Six-state clock model on the breathing pyrochlore lattice, with J₁ and J₂

The infinite breathing pyrochlore lattice has sites (0,0,0), (2,2,0), (2,0,2), (0,2,2), repeated with periods (5,5,0), (5,0,5) and (0,5,5), with metric R² = x² + y² + z². Each site has an angle φ that is a multiple of 60°, and H = Σ 2J cos(φᵢ − φⱼ), counting each pair once, with couplings labelled by symmetry class.

class | R² | example | pairs per site
1 | 8 | (0,0,0) to (2,2,0) | 3/2
2 | 18 | (−3,−3,0) to (0,0,0) | 3/2

Bound the ground-state energy per site, E₀, for (J₁, J₂) = (1, 1), (3, −2) and (−2, 1).

With spatial averages C = ⟨2cos(φᵢ − φⱼ)⟩, the energy per site is E = (3/2)J₁C₁ + (3/2)J₂C₂. An inequality that holds in every state of a small cluster can be averaged over all the cluster's symmetry images. That makes it a linear constraint on these moments in any configuration, periodic or not. Below, a, b, c, … are the values on a cluster's sites, in order, and brackets give the classes of their pairs. Each step adds a constraint that the last optimum violates, and minimizes E again. The steps were picked from a wider search, with the final certificate known.

For (1, 1), E = (3/2)C₁ + (3/2)C₂. Term by term, E ≥ −6 at the moments (C₁, C₂) = (−2, −2).
On the equilateral triangle a (−3,0,−3), b (−3,−3,0), c (0,0,0) [all pairs in class 2], with [ab] for 2cos(a − b), [ab] + [ac] + [bc] ≥ −3 in all 6³ states, so L₁ = 1 + C₂ ≥ 0. It was −1 at the last optimum; now linear programming gives E ≥ −9/2 at (−2, −1).
On the equilateral triangle a (0,0,0), b (2,2,0), c (2,0,2) [all pairs in class 1], [ab] + [ac] + [bc] ≥ −3 in all 6³ states, so L₂ = 1 + C₁ ≥ 0. It was −1; now E ≥ −3 at (−1, −1).
On the regular tetrahedron a (0,−3,−3), b (−3,0,−3), c (−3,−3,0), d (0,0,0) [all pairs in class 2], [ab] + [ac] + [ad] + [bc] + [bd] + [cd] ≥ −4 in all 6⁴ states, so L₃ = 2 + 3C₂ ≥ 0. It was −1; now E ≥ −5/2 at (−1, −2/3).
On the regular tetrahedron a (0,0,0), b (2,2,0), c (2,0,2), d (0,2,2) [all pairs in class 1], [ab] + [ac] + [ad] + [bc] + [bd] + [cd] ≥ −4 in all 6⁴ states, so L₄ = 2 + 3C₁ ≥ 0. It was −1; now E ≥ −2 at (−2/3, −2/3).
The certificate is E + 2 = (1/2)L₃ + (1/2)L₄, in which no term is negative. From above, a search of periodic cells suggests φ = 180° where z ≡ 0 mod 5; otherwise φ = 0° (4-site cell). Per cell 2cos(φᵢ − φⱼ) sums to −4 over 6 and −4 over 6 pairs, which matches the optimum, so E₀ = −2.
Relative to the ordering energy (a uniformly random configuration’s energy minus this one’s), 2, the gap went 200%, 125%, 50%, 25%, 0, and dropping one constraint reopens it to 25% (L₃) or 25% (L₄). For general couplings the multipliers are J₂/2 on L₃ and J₁/2 on L₄. Varying J₂ alone, the proof holds for J₂ ≥ 0. Below 0 the structure is beaten by φ = 180° where y ≡ 0, 7 mod 10; otherwise φ = 0° (8-site cell), with moments (−2/3, 2).

For (3, −2), E = (9/2)C₁ − 3C₂. With L₁ to L₄, E ≥ −9 at (−2/3, 2).
The certificate is E + 9 = (3/2)L₄ + 3(2 − C₂). Take φ = 180° where y ≡ 0, 7 mod 10; otherwise φ = 0° (8-site cell). Per cell 2cos(φᵢ − φⱼ) sums to −8 over 12 and 24 over 12 pairs, which matches the optimum, so E₀ = −9.
Relative to the ordering energy, 9, dropping one constraint reopens the gap to 17% (L₄). The simpler choice of φ = 180° where z ≡ 0 mod 5; otherwise φ = 0° (4-site cell) has moments (−2/3, −2/3), so the certificate's nonzero term is 2 − C₂ = 8/3, and it lies 3·(8/3) = 8 above the lower bound.

For (−2, 1), E = −3C₁ + (3/2)C₂. With L₁ to L₄, E ≥ −7 at (2, −2/3).
The certificate is E + 7 = (1/2)L₃ + 3(2 − C₁). Take φ = 300° where y ≡ 0 mod 2; otherwise φ = 120° (8-site cell). Per cell 2cos(φᵢ − φⱼ) sums to 24 over 12 and −8 over 12 pairs, which matches the optimum, so E₀ = −7.
Relative to the ordering energy, 7, dropping one constraint reopens the gap to 7.1% (L₃). For general couplings the multipliers are J₂/2 on L₃ and −3J₁/2 on (2 − C₁). Varying J₂ alone, the proof holds for J₂ ≥ 0. Below 0 the structure is beaten by φ = 0° everywhere, with moments (2, 2).

The searches whose results were kept took 0.05 s, with candidate clusters already listed.